Relaxation rate of a facilitated spin chain with additive rates

In equilibrium the sites of an infinite chain independently hold 0 or 1, with probabilities 1/4 and 3/4. Site i is redrawn at a rate equal to the number of the sets {i − 2, i + 1}, {i − 2, i + 2} and {i + 1, i + 2} that hold only 1's. Bound the generator's gap Δ.

All bounds are rounded outwards (lower ones down, upper ones up). The percentage width comes from the printed bounds, as does the percentage after “at least”, which is rounded down.

Minus the generator is H = Σhᵢ, where hᵢ = g(1 − average over site i), and the rate g depends on the context, which is written with a dot for that site. A site with 11 on its right is always mobile, so that string can spread to free any site, and only constants are invariant.

On 2 free sites (in parentheses) between fixed ones, the nonzero blocks of H are
00(00,01,10,11)11 (and 2 more with this spectrum): [[3,−3,0,0], [−1,4,0,−3], [0,0,3,−3], [0,−1,−1,2]]/4, eigenvalues 0, 1/2, 1, 3/2
00(01,11)10 (and 6 more with this spectrum): [[3,−3], [−1,1]]/4, eigenvalues 0, 1
01(00,01,10,11)11: [[9,−9,0,0], [−3,6,0,−3], [0,0,9,−9], [0,−1,−3,4]]/4, characteristic polynomial x(x − 3)(4x² − 16x + 9), eigenvalues 0, (4 − √7)/2, 3, (4 + √7)/2
10(00,01,10,11)11 (and 1 more with this spectrum): [[6,−3,−3,0], [−1,10,0,−9], [−1,0,4,−3], [0,−3,−1,4]]/4, characteristic polynomial x(x − 1)(2x² − 10x + 11), eigenvalues 0, 1, (5 − √3)/2, (5 + √3)/2
10(01,11)10: [[9,−9], [−3,3]]/4, eigenvalues 0, 3
11(00,01,10,11)11: [[12,−9,−3,0], [−3,12,0,−9], [−1,0,10,−9], [0,−3,−3,6]]/4, characteristic polynomial x(x − 3)(2x² − 14x + 21), eigenvalues 0, (7 − √7)/2, 3, (7 + √7)/2

On 3 free sites, the slowest blocks of H are
00(000,001,010,011,100,101,110,111)11: [[3,−3,0,0,0,0,0,0], [−1,4,0,−3,0,0,0,0], [0,0,3,−3,0,0,0,0], [0,−1,−1,5,0,0,0,−3], [0,0,0,0,9,−9,0,0], [0,0,0,0,−3,6,0,−3], [0,0,0,0,0,0,9,−9], [0,0,0,−1,0,−1,−3,5]]/4, characteristic polynomial x(512x⁷ − 5632x⁶ + 24256x⁵ − 52448x⁴ + 61176x³ − 38448x² + 12069x − 1458), eigenvalues 0, 0.325, 0.558, 0.727, 1.17, …
01(000,001,010,011,100,101,110,111)11: [[6,−3,−3,0,0,0,0,0], [−1,10,0,−9,0,0,0,0], [−1,0,4,−3,0,0,0,0], [0,−3,−1,7,0,0,0,−3], [0,0,0,0,12,−9,−3,0], [0,0,0,0,−3,12,0,−9], [0,0,0,0,−1,0,10,−9], [0,0,0,−1,0,−3,−3,7]]/4, eigenvalues 0, 0.416, 1.20, 1.65, 2.21, …
11(000,001,010,011,100,101,110,111)10: [[3,0,−3,0,0,0,0,0], [0,12,0,−9,0,−3,0,0], [−1,0,4,0,0,0,−3,0], [0,−3,0,12,0,0,0,−9], [0,0,0,0,6,−3,−3,0], [0,−1,0,0,−1,11,0,−9], [0,0,−1,0,−1,0,5,−3], [0,0,0,−3,0,−3,−1,7]]/4, eigenvalues 0, 0.370, 0.938, 1.37, 1.85, …

Upper bounds. A test function Σₓe^(ikx)uₓ gives Δ ≤ f/S, its Dirichlet form over its variance, per site. Below, [w] is 1 where the string w occurs and 0 elsewhere. For u = [000000] at k = 0, f sums probability × rate × |change|² over one direction of each move that contributes: 00000(1→0)11 27/65536 × 1/4 × 1. S is the Fourier sum of the covariances at all distances, and both come from unrounded values. The best few distinct bounds from each length of string, with k the best multiple of π/2 or π/3 for each u:
u | mean | covariance at distance 0, 1, … | k | S | f | Δ ≤
[0] | 1/4 | 3/16 | 0 | 3/16 | 81/256 | 27/16
[00] | 1/16 | 15/256, 3/256 | 0 | 21/256 | 243/2048 | 81/56
[10] | 3/16 | 39/256, −9/256 | π | 57/256 | 621/2048 | 207/152
[000] | 1/64 | 63/4096, 15/4096, 3/4096 | 0 | 99/4096 | 27/2048 | 6/11
[010] | 3/64 | 183/4096, −9/4096, 27/4096 | π | 255/4096 | 27/512 | 72/85
[0000] | 1/256 | 255/65536, 63/65536, 15/65536, 3/65536 | 0 | 417/65536 | 27/16384 | 36/139
[00000] | 1/1024 | 0.000976, 0.000243, 0.0000601, 0.0000143, … | 0 | 1695/1048576 | 27/65536 | 144/565
[000000] | 1/4096 | 0.000244, 0.0000610, 0.0000152, 3.76×10⁻⁶, … | 0 | 6813/16777216 | 27/262144 | 192/757
Optimizing u on 2, 3, 7, 9 sites (2, 4, 64, 256 parameters, 0.3 s) gives Δ ≤ 1.36, 0.461, 0.158, 0.139 at k = 0.

Lower bounds. Let εₘ be the least nonzero level of m consecutive terms with the worst fixed boundary. Terms more than 2 apart commute, so their products are ≥ 0, and ‖h‖ ≤ 3. Squaring the block and adding its translates, as Knabe did, then gives Δ ≥ (mεₘ − 2² × 3)/(m − 2), which no length below makes positive. More flexibly, a semidefinite program makes Σᵢⱼhᵢhⱼ/(m − |i − j|) − γΣhᵢ/m + Y⊗1 − 1⊗Y ≥ 0 on the block, where Y acts on the excited states of m − 1 terms, within each class of strings that they connect. Over all translates Y cancels and only distant products are missing, so H² ≥ γH and Δ ≥ γ.
m | largest matrix | εₘ ≥ | that boundary | unknowns in Y | γ | seconds
3 | 8 | 0.3254 | 00…11 | 50 | fails (≈ −0.17) | 0.05
4 | 16 | 0.2410 | 00…11 | 258 | 0.00759 | 0.2
5 | 32 | 0.2018 | 00…11 | 1165 | 0.0933 | 0.9
6 | 64 | 0.1763 | 00…11 | 5042 | 0.0992 | 25
7 | 128 | 0.1604 | 00…11 | – | not run | 0.1
8 | 256 | 0.1490 | 00…11 | – | not run | 0.3

What mattered at m = 5. Each version of that inequality is limited by a worst block state (uncertified), whose products at distance 0, 1, … add up to about the best γ, in units of its energy. With Y = 0 it has 24, 20, 34, 11, 11% of its energy on successive terms, whereas Y forces equal shares.
version | % of its energy in the leading contexts | products by distance | γ
Y = 0 | 00·11: 53, 01·11: 42, 10·11: 3, 11·11: 2, the rest: <1 | 1.098, −0.479, −0.830, 0.045, 0.011 | none
no products beyond distance 2 | 11·10: 47, 01·11: 15, 10·01: 15, 00·11: 11, the rest: 12 | 1.093, −0.382, −0.751 | none
full | 00·11: 45, 01·11: 35, 11·10: 11, 10·11: 3, the rest: 6 | 1.0884, −0.4576, −0.5732, 0.0279, 0.0079 | 0.0933

So 0.0992 ≤ Δ ≤ 0.139, a width of 29% of the upper bound. The level ε₈ exceeds Δ by at least 7.1%.